Enclosing the natural occupation numbers of SeBr

SeBr has a bond of 2.29 Å, with z pointing from Se to Br. Ĥ is the Coulomb Hamiltonian of 9 electrons (60 more are frozen) in 8 orbitals: 15σ² 7π⁴ 8π³ of Hartree–Fock (ROHF) in cc-pVTZ, and the 3 virtual combinations with the largest summed exchange integrals with them. Its rounded integrals define a finite-basis problem, not the continuum one. Energies are in mEh, with totals counted from E(ROHF) = −4972.346 Eh. The spin-averaged Fock levels are 15σ −496 (56% on Br), 7π −474/−459, 8π −355/−216, 16σ 253 (57% on Se) and 3δ 923/925. Percentages are uncertified weights of orbitals on atoms and, below, of vectors in excitations i → a of the ROHF determinant (only the largest are listed).

ψ is the lowest of 588 ²B₂ states (in C₂v), and n₁ ≥ … ≥ n₈ are the eigenvalues of its spin-summed one-electron density matrix. Given sharp floors L under its energy and β under the next level, bound them from the energies E and occupations of trial states φ: configuration interaction truncated by excitation rank. Bounds are rounded outwards. Widths are taken from the printed bounds; other table entries, intermediate steps and diagnostics use unrounded values.

As an exception, sums of occupations come from their rounded bounds. The margin (±) from Weyl's inequality is rounded up.

The second ²B₂ level (90% 7π → 8π), rounded down, is β = 146. A verified Cholesky factorization of Ĥ − β plus a rank-one term proves that only ψ lies below it (this step needs the whole matrix, and is not timed below). A converged Temple bound gives L ≈ −36.282. By Eckart, the angle between φ and ψ has sin²θ ≤ (E − L)/(β − L). Half of any orbital's occupation is a probability, sin²α, and no measurement separates two states by more than their angle, so α moves by at most θ. By min–max this holds for each n_k.

CISD lies 0.57730 above L, so θ ≤ arcsin √(0.57730/182.282) ≈ 0.05631. Its n₆ = 0.0242 has α = 0.1102, so ψ's lies between 2 sin²(0.1102 − θ) and 2 sin²(0.1102 + θ), in [0.005, 0.055]. Its n₄ = 1.9796 has α = 1.4695, so ψ's lies between 2 sin²(1.4695 − θ) and 2 sin²(1.4695 + θ), in [1.950, 1.996]. Weyl's inequality with the trace distance gives only n₆ = 0.0242 ± 0.113, which does not even prove it positive. The last column divides by the uncertified true n₆ = 0.0257.
φ | dimension | ms to find φ | E − L | θ ≤ | true θ (uncertified) | n₄ of φ | of ψ | n₆ of φ | of ψ | width/n₆
ROHF | 1 | <0.1 | 36.3 | 0.463 | 0.16 | 2 | [1.601, 2] | 0 | [0, 0.399] | 16
CIS | 6 | 0.2 | 36.1 | 0.462 | 0.16 | 1.9997 | [1.582, 2] | 0.0003 | [0, 0.418] | 16
CISD | 78 | 0.4 | 0.577 | 0.0564 | 0.016 | 1.9796 | [1.950, 1.996] | 0.0242 | [0.005, 0.055] | 1.9
CISDT | 246 | 3 | 0.440 | 0.0492 | 0.012 | 1.9792 | [1.954, 1.995] | 0.0246 | [0.007, 0.051] | 1.7
CISDTQ | 460 | 11 | 0.00191 | 0.00324 | 0.00067 | 1.9783 | [1.9769, 1.9797] | 0.0256 | [0.0242, 0.0272] | 0.12
CISDTQ5 | 568 | 19 | 0.00105 | 0.00240 | 0.00045 | 1.9783 | [1.9772, 1.9793] | 0.0256 | [0.0245, 0.0268] | 0.089

With CISDTQ5's θ ≤ 0.00240:
occupation | φ's natural orbital | in φ | α | in ψ
n₁ | 67% 8π | 1.9994 | 1.5537 | [1.99924, 1.99957]
n₂ | 67% 7π | 1.9884 | 1.4945 | [1.9876, 1.9892]
n₃ | 100% 7π | 1.9849 | 1.4837 | [1.9840, 1.9857]
n₄ | 100% 15σ | 1.9783 | 1.4664 | [1.9772, 1.9793]
n₅ | 100% 8π | 1.0044 | 0.7876 | [0.9996, 1.0092]
n₆ | 100% 16σ | 0.0256 | 0.1135 | [0.0245, 0.0268]
n₇ | 100% 3δ | 0.0095 | 0.0691 | [0.0088, 0.0102]
n₈ | 100% 3δ | 0.0095 | 0.0689 | [0.0088, 0.0102]

The weak occupations, from n₆ on, add up to [0.0421, 0.0472], while 9 less the others gives [0.037, 0.053]. Between 0.02 and 1.98, a common rule for choosing active orbitals, lie n₄ to n₆, and provably no others. Lowering L by 0.1 would widen n₆ to [0.016, 0.038], by 1 to [0.003, 0.070] and by 10 to [0, 0.227].

Varying Se–Br, with new orbitals, CISDTQ5 gives:
Se–Br | E − L | β − L | θ ≤ | n₄ of φ | of ψ | n₆ of φ | of ψ
2.29 Å | 0.00105 | 182 | 0.00240 | 1.9783 (15σ) | [1.9772, 1.9793] | 0.0256 (16σ) | [0.0245, 0.0268]
2.70 Å | 0.00270 | 138 | 0.00444 | 1.9500 (15σ) | [1.9471, 1.9528] | 0.0540 (16σ) | [0.0511, 0.0569]
3.10 Å | 0.00534 | 106 | 0.00709 | 1.9007 (15σ) | [1.894, 1.907] | 0.1029 (16σ) | [0.096, 0.110]
3.70 Å | 0.0103 | 77 | 0.0116 | 1.7954 (15σ) | [1.781, 1.810] | 0.2075 (16σ) | [0.193, 0.222]

So n₆ rises at each step from 2.29 Å to 3.70 Å.